Temple and Schur bounds for V₅ as a strip of 3 edge-sharing triangles

All 5 sites are V⁴⁺ (s = 1/2). H = Σ J Sᵢ·Sⱼ over 7 bonds (model values, cm⁻¹):
J = 70 on 1–3
J = 60 on 2–4, 3–5
J = 22 on 4–5
J = 20 on 1–2, 2–3, 3–4
Bound E(S), the lowest energy of total spin S, and find the ground state's spin.

Bounds are rounded outwards (lower ones down, upper ones up), and the squared elements w and the terms of Schur's sum are rounded up. Errors and differences come from the printed numbers.

With S(…) summing spins, H is H₀ = 60 S(1,5)·S₃ + 60 S₂·S₄ + 20 S(1,3,5)·S(2,4) plus V = 10 S₁·S₃ − 20 S₁·S₄ − 20 S₂·S₅ + 2 S₄·S₅. If S(1,5), S(1,3,5) and S(2,4) have spins a, b and c, H₀ has Kambe's levels ε = −30 a(a+1) + 20 b(b+1) + 20 c(c+1) + 10 S(S+1) − 67.5. Piece by piece,
  10 S₁·S₃ ≥ −10×(1/2)×(1/2 + 1) = −7.5
  −20 S₁·S₄ ≥ −20×(1/2)×(1/2) = −5
  −20 S₂·S₅ ≥ −20×(1/2)×(1/2) = −5
  2 S₄·S₅ ≥ −2×(1/2)×(1/2 + 1) = −1.5
So V ≥ −7.5 − 5 − 5 − 1.5 = −19.

By Weyl, a sector's nth level is at least its nth ε − 19; ρ is this bound for n = 2. Its first Kambe state has ⟨H⟩ = η ≥ E, where each bond of V adds J × projection factors × the dot product of the groups it joins. V's squared elements w to other states follow from 6j symbols, and only nonzero ones are listed. Temple gives E ≥ η − Σw/(ρ − η) if η < ρ. The Schur complement gives E ≥ L if L < ρ and Σ w/(ε − 19 − L) ≤ η − L.

S = 1/2, 5 multiplets: (a, b, c) = (1, 1/2, 0) at ε = −105, (1, 1/2, 1) at −65, (0, 1/2, 0) at −45, (0, 1/2, 1) at −5, …
  η = −105 + 10×(1/2)×(−1) + 0 + 0 + 0 = −110, and ρ = −84.
  To (1, 1/2, 1) at −65: w = (−20 + 20 + 2)²×1/12 < 0.3334
  To (0, 1/2, 0) at −45: w = 10²×3/16 = 18.75
  To (0, 1/2, 1) at −5: w = (−20 − 20 − 2)²×1/16 = 110.25
  To (1, 3/2, 1) at −5: w = (−20 + 20 + 2)²×1/24 < 0.1667
  Temple: E ≥ −110 − 129.5001/26 ≥ −114.99.
  Schur: L = −111.67 works, as 0.3334/27.67 + 18.75/47.67 + 110.25/87.67 + 0.1667/87.67 ≤ 0.013 + 0.394 + 1.258 + 0.002 = 1.667 ≤ 1.67.

S = 3/2, 4 multiplets: (a, b, c) = (1, 1/2, 1) at ε = −35, (1, 3/2, 0) at −15, (0, 1/2, 1) at 25, (1, 3/2, 1) at 25.
  η = −35 + 10×(1/2)×(−1) − 20×(2/3)×(1/2)×(1/2) − 20×(1/2)×(2/3)×(1/2) + 2×(1/2)×(2/3)×(1/2) = −139/3, between −46.334 and −46.333, and ρ = −34.
  To (1, 3/2, 0) at −15: w = (−20 + 20 + 2)²×1/48 < 0.08334
  To (0, 1/2, 1) at 25: w = (3×10 − 20 + 20 − 2)²×1/48 < 16.34
  To (1, 3/2, 1) at 25: w = (−20 − 20 + 2)²×5/144 < 50.14
  Temple: E ≥ −46.334 − 66.56334/12.333 ≥ −51.74.
  Schur: L = −47.59 works, as 0.08334/13.59 + 16.34/53.59 + 50.14/53.59 ≤ 0.007 + 0.305 + 0.936 = 1.248 ≤ 1.256.

Diagonalization certifies −111.380 ≤ E(1/2) ≤ −111.379. Errors from that upper end, relative to η − E ≈ −110 + 111.379 = 1.379, with Schur and Ritz keeping the lowest Kambe states exactly:
  Weyl: ≥ −124 (915%)
  Temple: ≥ −114.99 (262%)
  1 state: ≥ −111.67 (21%), ≤ −110 (100%)
  2 states: ≥ −111.74 (26%), ≤ −110.00 (100%)
  3 states: ≥ −111.61 (17%), ≤ −110.31 (78%)
Schur's bound holds at every size, but need not rise with it.
With the true second level, about −63.57, in place of ρ, Temple's formula would give −110 − 129.5001/46.43 ≈ −112.79, an error of 102%.

For other spins Weyl gives E(5/2) ≥ 56 from (1, 3/2, 1). So S = 1/2 is lowest, by between −47.59 + 111.379 = 63.789 and −46.333 + 111.38 = 65.047 cm⁻¹.